Testing the textbook uncertainty estimate for a quartic potential on the line

(a) A particle on the line has H = −d²/dx² + V with V = x⁴/2 − 4x² + 9|x| (ħ²/2m = 1). E₀ is its lowest energy. The kinetic energy here is at least (1/4)/⟨x²⟩. Let C be the minimum over s > 0 of F = 1/(4s²) + V(s). Prove or refute the claim E₀ ≥ C.
(b) As in (a), with V = 2x⁴ − 4x² + 9|x|.

Bounds, including those on C, are rounded outwards (lower ones down, upper ones up). Gaps and percentages come from the rounded numbers as printed.

(a) The ground state has no node, so work among even states. By symmetry all formulas are written for x > 0.

Jensen's inequality would settle it if V were convex in x², but 9x is concave in it. Here F = s⁴/2 − 4s² + 9s + 1/(4s²), and
  s²(F − 112/25) = s⁶/2 − 4s⁴ + 9s³ − 112s²/25 + 1/4 = (s − 9/20)²[(s − 2)²(s²/2 + 1225s/729 + 25/81) + 37193s³/59049 + 1267s²/2187] + 165041s⁵/1180980 + 60559s⁴/5248800 ≥ 0
while F(1/2) = 1/32 − 1 + 9/2 + 1 = 145/32 < 4.54. So C is at most that, and at least 112/25 = 4.48.

The state ψ = e^(−a²x²/2) has ⟨xⁿ⁺²⟩/⟨xⁿ⟩ = (n + 1)/(2a²) and ⟨x⟩ = 1/(√π·a), and kinetic energy a²/2. So ⟨H⟩ = a²/2 + 3/(8a⁴) − 2/a² + 9/(√π·a), which has a minimum near a = 1.40, and a = 3/2 gives E₀ ≤ 9/8 + 2/27 − 8/9 + 6/√π = 67/216 + 6/√π < 3.70. That is less than C, so the claim is false.

A valid lower bound. For real W(x), integrating ‖ψ′ + Wψ‖² by parts gives H = A†A + U, with A = d/dx + W and U = V + W′ − W² (W(0) = 0 leaves no boundary term). As A†A ≥ 0, E₀ ≥ inf U, and a number lies under U if the difference can be written with no negative term. With W = bx² + ax, U = (1/2 − b²)x⁴ − 2abx³ − (a² + 4)x² + (2b + 9)x + a, and inf U is largest near a = 2.54 and b = −0.707. For W = 7x/3 − 2x²/3,
  W′ = 7/3 − 4x/3 and W² = 4x⁴/9 − 28x³/9 + 49x²/9
  U = x⁴/18 + 28x³/9 − 85x²/9 + 23x/3 + 7/3
  U − 7/3 = x⁴/18 + 28x³/9 − 85x²/9 + 23x/3 = x(x − 3/2)²(x/18 + 59/18) + 19x²/72 + 7x/24 ≥ 0
so E₀ ≥ 7/3 > 2.33.

So 2.33 ≤ E₀ ≤ 3.70, a gap of 38% of the zero-point energy. Numerically (uncertified) E₀ ≈ 3.647. On the same scale the lower bound misses it by 36%, and the upper by 1.5%. C ≈ 4.495 lies above the numerical E₀ by 23% of that scale.

(b) Jensen's inequality would settle it if V were convex in x², but 9x is concave in it. Here F = 2s⁴ − 4s² + 9s + 1/(4s²), and
  s²(F − 113/25) = 2s⁶ − 4s⁴ + 9s³ − 113s²/25 + 1/4 = s(s − 9/20)²[(s − 1)²(2s + 29/5) + 1363s/200 + 329/1000] + (24961/16000)(s − 2/5)² + 2771s/400000 + 39/100000 ≥ 0
while F(2/5) = 32/625 − 16/25 + 18/5 + 25/16 = 45737/10000 < 4.574. So C is at most that, and at least 113/25 = 4.52.

The state ψ = e^(−a²x²/2) has ⟨xⁿ⁺²⟩/⟨xⁿ⟩ = (n + 1)/(2a²) and ⟨x⟩ = 1/(√π·a), and kinetic energy a²/2. So ⟨H⟩ = a²/2 + 3/(2a⁴) − 2/a² + 9/(√π·a), which has a minimum near a = 1.59, and a = 3/2 gives E₀ ≤ 9/8 + 8/27 − 8/9 + 6/√π = 115/216 + 6/√π < 3.918. That is less than C, so the claim is false.

A valid lower bound. With W = bx² + ax, U = (2 − b²)x⁴ − 2abx³ − (a² + 4)x² + (2b + 9)x + a, and inf U is largest near a = 3.37 and b = −1.41. For W = 10x/3 − 4x²/3,
  W′ = 10/3 − 8x/3 and W² = 16x⁴/9 − 80x³/9 + 100x²/9
  U = 2x⁴/9 + 80x³/9 − 136x²/9 + 19x/3 + 10/3
  U − 10/3 = 2x⁴/9 + 80x³/9 − 136x²/9 + 19x/3 = x(x − 1)²(2x/9 + 1) + (25/3)x(x − 4/5)² ≥ 0
so E₀ ≥ 10/3 > 3.333.

So 3.333 ≤ E₀ ≤ 3.918, a gap of 15% of the zero-point energy. Numerically (uncertified) E₀ ≈ 3.8904. On the same scale the lower bound misses it by 14%, and the upper by 0.71%. C ≈ 4.5508 lies above the numerical E₀ by 17% of that scale.